13 electrons with spin and two valleys in a two-dimensional parabolic dot

N = 13 electrons with spin and two valleys have H = Σ½(pᵢ² + rᵢ²) + ΣV(rᵢⱼ) on ℝ², in oscillator units, with V = 0.25/r for each of 78 pair distances r. E is the ground-state energy.

Bounds are rounded outwards (lower ones down, upper ones up), and the constants in the tangent bound in the safe direction. Gaps come from the printed numbers.

Filling shells gives 4 × 1 + 8 × 2 + 1 × 3 = 23 for V = 0, of which 22 is internal. Keeping fractions x of the internal kinetic energy and y of the trap leaves 22√(xy).

Tangent: convexity in r² gives 1/r ≥ 3/(2 × 2.1) − r²/(2 × 2.1³). Over 78 pairs that uses 13 × 0.25/2.1³ ≤ 0.35094 of the trap, so E ≥ 1 + 22√0.64906 + 29.25/2.1, at least 32.65.

Pairs: give them 0.3 of the kinetic energy and 0.57 of the trap, as 0.6p²/13 + 0.57r²/26 + 0.25/r each. Its levels are certified to be at least 0.2639 if even and 0.2796 if odd, and the Young diagram [4³,1] allows the most even pairs, (78 + 3)/2 = 40.5. So E ≥ 1 + 22√(0.7 × 0.43) + 40.5 × 0.2639 + 37.5 × 0.2796 ≥ 34.24. Giving them everything, as Hall and Post do, yields 33.35.

Onsager: centre a countercharge 13 on the centre of mass, ρ = 0, with surface density ∝ √(2.8² − ρ²). In the plane its potential is at least 9.75π(1 − ρ²/15.68)/2.8, and its self-energy is 50.7π/2.8. Spreading each electron on a sphere of radius 2.8/√39 costs at most √39/2.8. As field energy is positive, ΣV + 0.34884 × ½Σρᵢ² ≥ 0.25 × (85.328 − 28.995) up to rounding, so E ≥ 1 + 22√0.65116 + 14.083, at least 32.83.

From above, average the C(12, 1) determinants of least quanta at internal frequency Ω. By relative quanta q, with 1/r in units of √(πΩ/2):
q | pairs | ⟨1/r⟩ | product
0 | 117/4 | 1 | 29.250
1 | 35 | 1/2 | 17.500
2 | 45/4 | 1/2 | 5.625
3 | 5/2 | 3/8 | 0.938
The sum is 53.313, so the energy is 1 + 11(Ω + 1/Ω) + 16.704√Ω, and Ω = 0.73 gives E ≤ 38.38.

Relative to the shift 38.38 − 23, the gaps are 37% for the tangent, 27% for pairs and 36% for Onsager, so 34.24 ≤ E ≤ 38.38.

For other N:
N | free | tangent point | tangent bound | radius | Onsager | Ω | upper
6 | 8 | 1.8 | 10.15 | 2.55 | 9.70 | 0.79 | 11.59
12 | 20 | 2.05 | 28.41 | 2.75 | 28.39 | 0.73 | 33.40
14 | 26 | 2.2 | 36.99 | 2.85 | 37.40 | 0.73 | 43.49
26 | 64 | 2.55 | 97.91 | 3.25 | 103.73 | 0.69 | 117.28